Closed-form bounds for a C₁₁H₁₁ radical with one hexagon in the Hubbard model

The molecule is C₁₁H₁₁, with the SMILES [CH2]C(=C)C=Cc1ccccc1. Its 11 carbons, numbered in that order, have one π orbital each, and the 11 bonds are 1–2–3, 4–5–…–11, 2–4 and 6–11. The Hamiltonian is H = −t Σ hᵢⱼ + U Σ nᵢ↑nᵢ↓, where hᵢⱼ = Σσ (c†ᵢσ cⱼσ + h.c.) hops along a bond. Here t = 1 and U = 12, so energies are in units of t.

We bracket E₀, the lowest energy of this finite lattice model with 11 π electrons, from the bond graph and its spectrum. Working figures are rounded, while bounds come from interval arithmetic.

Bounds are rounded outwards (lower ones down, upper ones up), and working figures to the nearest. Gaps and percentages come from the printed bounds, and a percentage after “at least” is rounded down.

The graph is bipartite, with the six atoms 1, 3, 4, 6, 8 and 10 on one sublattice and five on the other, so by Lieb's theorem the ground state has spin 1/2. Its adjacency matrix A has one zero eigenvalue, and the others are ±x, where y = x² solves y⁵ − 11y⁴ + 42y³ − 67y² + 43y − 8 = 0. So x = 2.16645, 1.82475, 1.29239, 1 and 0.55360. Dropping the repulsion gives E₀ ≥ −2Σx ≥ −13.675.

At half filling the repulsion equals 6Σ(nᵢ − 1)². Give each atom all of its repulsion and half of each hop. Its d neighbours act as one orbital with hopping √d/2, so that star's lowest energy is 3 − √(9 + d). With two of degree 1, seven of degree 2 and two of degree 3, E₀ ≥ −2×0.1623 − 7×0.3167 − 2×0.4642 = −3.4699.

Langer and Mattis's bound splits H − 33 by spin, into two copies of Tσ + 3Σsᵢ(nᵢσ − ½), where Tσ is one spin's hopping and sᵢ = 2nᵢ,−σ − 1 = ±1 is conserved. With s the diagonal matrix of those signs, each is at least −½tr√(A² + 9 − 3(As + sA)). Changing sign on one sublattice reverses only the last term, so by concavity it can be dropped:
E₀ ≥ 33 − tr√(A² + 9) ≈ 33 − 2(3.7005 + 3.5114 + 3.2665 + 3.1623 + 3.0507) − 3 = −3.3828, and the certified bound is E₀ ≥ −3.383.

Counting closed walks avoids the eigenvalues. From tr A² = 22, Jensen's inequality gives E₀ ≥ 33 − 11√(2 + 9) ≥ −3.483. The graph has 11 bonds, 13 two-bond paths, 13 three-bond paths, two three-armed stars and one 6-cycle, so tr A⁴ = 2×11 + 4×13 = 74 and tr A⁶ = 2×11 + 12×13 + 6×13 + 12×2 + 12×1 = 292. The Gauss rule with these moments of y = x² has nodes at the roots of 55y² − 264y + 158, 0.701 and 4.099, with weights 6.795 and 4.205. It can only overestimate √(y + 9), whose fourth derivative is negative, so E₀ ≥ −3.383, which recovers 100% of the 0.100 that Jensen lost at these digits.

For upper bounds, let the two spins fill the negative levels of −A with opposite staggered potentials ±Δ. At Δ = 5.8, with ω = √(x² + Δ²), each eigenvalue ±x contributes −x²/ω to the hopping energy and Δ/ω to the total staggered moment.

x | eigenvalues | ω | x²/ω | Δ/ω
2.16645 | 2 | 6.19141 | 0.75807 | 0.93678
1.82475 | 2 | 6.08027 | 0.54763 | 0.95391
1.29239 | 2 | 5.94224 | 0.28108 | 0.97606
1.00000 | 2 | 5.88558 | 0.16991 | 0.98546
0.55360 | 2 | 5.82636 | 0.05260 | 0.99548
0.00000 | 1 | 5.80000 | 0.00000 | 1.00000

The hopping energy is −3.61858, and the moment per atom is m = 0.972307. Each atom's double occupancy is (1 − mᵢ²)/4, and uneven moments only lower the total, so this spin-density wave's repulsion is at most 33(1 − m²) ≈ 1.80243, and E₀ ≤ −1.816.

A product of singlets puts the six-electron ground state on the hexagon {6, 7, 8, 9, 10, 11} (at most −1.3998) and the two-electron one on 2–3 and 4–5 (6 − √40 = −0.3246 each), and leaves one electron on atom 1. The other three bonds average to zero, so E₀ ≤ −2.048.

With the product of singlets, −3.383 ≤ E₀ ≤ −2.048, a gap of 65% of that state's binding energy from separate atoms. A Lanczos vector over 213,444 determinants reaches −2.446, so at least 29% of that gap is on the upper side. Redoing the closed-form constructions at other U gives:

U | E₀ ≥ | ≤ spin-density wave | ≤ product of singlets | gap to the best of these
0.5 | −12.496 | −12.312 | −10.806 | 1.5%
1 | −11.455 | −10.962 | −9.724 | 4.5%
2 | −9.731 | −8.388 | −7.881 | 16%
4 | −7.317 | −5.075 | −5.325 | 37%
8 | −4.697 | −2.692 | −2.992 | 57%
16 | −2.621 | −1.367 | −1.552 | 69%